Masses 1, 2 and 4 with charges 2, 1 and 2 in a 2D trap, at coupling 0.2

In the 2D continuum (ħ = 1), with no exchange symmetry imposed,
H = p₁²/2 + p₂²/4 + p₃²/8 + r₁² + r₂²/2 + r₃² + 0.4/r₁₂ + 0.8/r₁₃ + 0.4/r₂₃.
Bound the lowest energy E.

Final and intermediate bounds are rounded outwards (lower ones down, upper ones up), with their coefficients rounded in the safe direction. Gaps come from the printed bounds.

1. No repulsion. Dropping the positive repulsion leaves independent oscillators, so E ≥ (√2 + √2/2 + √2/2) ≥ 2.828.

2. Tangents. By convexity in r², g/r ≥ 3g/(2d) − gr²/(2d³):
d = 1.4: 0.4/r₁₂ ≥ 0.4285 − 0.146r₁₂²/2
d = 1.2: 0.8/r₁₃ ≥ 1 − 0.463r₁₃²/2
d = 1.2: 0.4/r₂₃ ≥ 0.5 − 0.232r₂₃²/2
The potential is then at least 1.9285 + Σ Kᵢⱼrᵢ·rⱼ/2, with K = [1.391, 0.146, 0.463; 0.146, 0.622, 0.232; 0.463, 0.232, 1.305].

3. A sum of squares. For symmetric B and the mass matrix M, Σ ‖(∇ⱼ + (Br)ⱼ)ψ‖²/(2mⱼ) ≥ 0 says that the kinetic energy plus r·BM⁻¹Br/2 is at least Σ Bᵢᵢ/mᵢ. B = [1.16, 0.08, 0.27; 0.08, 1.09, 0.19; 0.27, 0.19, 2.19] leaves
K − BM⁻¹B = [0.023975, −0.003225, −0.005625; −0.003225, 0.012525, 0.002825; −0.005625, 0.002825, 0.015025],
which is diagonally dominant, hence nonnegative. Dropping it, E ≥ 1.9285 + (1.16 + 1.09/2 + 2.19/4) = 4.181.

4. A Gaussian trial state. In exp(−r·Cr/20), ⟨pᵢ²⟩ = Cᵢᵢ/10, and each Cartesian component has the covariance 5C⁻¹. A component of rᵢⱼ has the variance σ² = 5(C⁻¹ᵢᵢ + C⁻¹ⱼⱼ − 2C⁻¹ᵢⱼ), and ⟨1/rᵢⱼ⟩ = √(π/2)/σ. Take C = [11, 1, 3; 1, 10, 2; 3, 2, 20], whose leading minors are 11, 109, 2058, with C⁻¹ = [196, −14, −28; −14, 211, −19; −28, −19, 109]/2058.
Kinetic energy: 0.05(11 + 10/2 + 20/4) = 1.05
Trap: 5(2·196 + 211 + 2·109)/2058 ≤ 1.9947
Repulsion: √(205.8π)·(0.4/√435 + 0.8/√361 + 0.4/√358) ≤ 2.0959
So E ≤ 1.05 + 1.9947 + 2.0959 ≤ 5.141.

Result: 4.181 ≤ E ≤ 5.141. The gap is 41.5% of the trial energy's rise above step 1, 2.313.

Second case. With no exchange symmetry imposed,
H = p₁²/2 + p₂²/4 + p₃²/8 + r₁² + r₂²/2 + r₃² + 1/r₁₂ + 2/r₁₃ + 1/r₂₃.

1. No repulsion. As in the last case.

2. Tangents. By convexity in r², g/r ≥ 3g/(2d) − gr²/(2d³):
d = 1.6: 1/r₁₂ ≥ 0.9375 − 0.245r₁₂²/2
d = 1.5: 2/r₁₃ ≥ 2 − 0.593r₁₃²/2
d = 1.5: 1/r₂₃ ≥ 1 − 0.297r₂₃²/2
The potential is then at least 3.9375 + Σ Kᵢⱼrᵢ·rⱼ/2, with K = [1.162, 0.245, 0.593; 0.245, 0.458, 0.297; 0.593, 0.297, 1.11].

3. A sum of squares. B = [1.05, 0.15, 0.37; 0.15, 0.9, 0.26; 0.37, 0.26, 1.92] leaves
K − BM⁻¹B = [0.014025, −0.00405, 0.0074; −0.00405, 0.0136, −0.0003; 0.0074, −0.0003, 0.0177],
which is diagonally dominant, hence nonnegative. Dropping it, E ≥ 3.9375 + (1.05 + 0.9/2 + 1.92/4) ≥ 5.917.

4. A Gaussian trial state. Take C = [9, 2, 5; 2, 7, 3; 5, 3, 16], whose leading minors are 9, 59, 748, with C⁻¹ = [103, −17, −29; −17, 119, −17; −29, −17, 59]/748.
Kinetic energy: 0.05(9 + 7/2 + 16/4) = 0.825
Trap: 5(2·103 + 119 + 2·59)/748 ≤ 2.9613
Repulsion: √(74.8π)·(1/√256 + 2/√220 + 1/√212) ≤ 4.0780
So E ≤ 0.825 + 2.9613 + 4.0780 ≤ 7.865.

Result: 5.917 ≤ E ≤ 7.865. The gap is 38.7% of the trial energy's rise above step 1, 5.037.

Third case. With no exchange symmetry imposed,
H = p₁²/2 + p₂²/4 + p₃²/8 + r₁² + r₂²/2 + r₃² + 2/r₁₂ + 4/r₁₃ + 2/r₂₃.

1. No repulsion. As in the last case.

2. Tangents. By convexity in r², g/r ≥ 3g/(2d) − gr²/(2d³):
d = 1.8: 2/r₁₂ ≥ 1.6666 − 0.343r₁₂²/2
d = 1.8: 4/r₁₃ ≥ 3.3333 − 0.686r₁₃²/2
d = 1.8: 2/r₂₃ ≥ 1.6666 − 0.343r₂₃²/2
The potential is then at least 6.6665 + Σ Kᵢⱼrᵢ·rⱼ/2, with K = [0.971, 0.343, 0.686; 0.343, 0.314, 0.343; 0.686, 0.343, 0.971].

3. A sum of squares. B = [0.94, 0.24, 0.48; 0.24, 0.68, 0.3; 0.48, 0.3, 1.66] leaves
K − BM⁻¹B = [0.001, −0.0002, −0.0004; −0.0002, 0.0027, 0.0013; −0.0004, 0.0013, 0.0067],
which is diagonally dominant, hence nonnegative. Dropping it, E ≥ 6.6665 + (0.94 + 0.68/2 + 1.66/4) ≥ 8.361.

4. A Gaussian trial state. Take C = [9, 3, 6; 3, 6, 4; 6, 4, 13], whose leading minors are 9, 45, 369, with C⁻¹ = [62, −15, −24; −15, 81, −18; −24, −18, 45]/369.
Kinetic energy: 0.05(9 + 6/2 + 13/4) = 0.7625
Trap: 5(2·62 + 81 + 2·45)/369 ≤ 3.9973
Repulsion: √(36.9π)·(2/√173 + 4/√155 + 2/√162) ≤ 6.7883
So E ≤ 0.7625 + 3.9973 + 6.7883 ≤ 11.549.

Result: 8.361 ≤ E ≤ 11.549. The gap is 36.6% of the trial energy's rise above step 1, 8.721.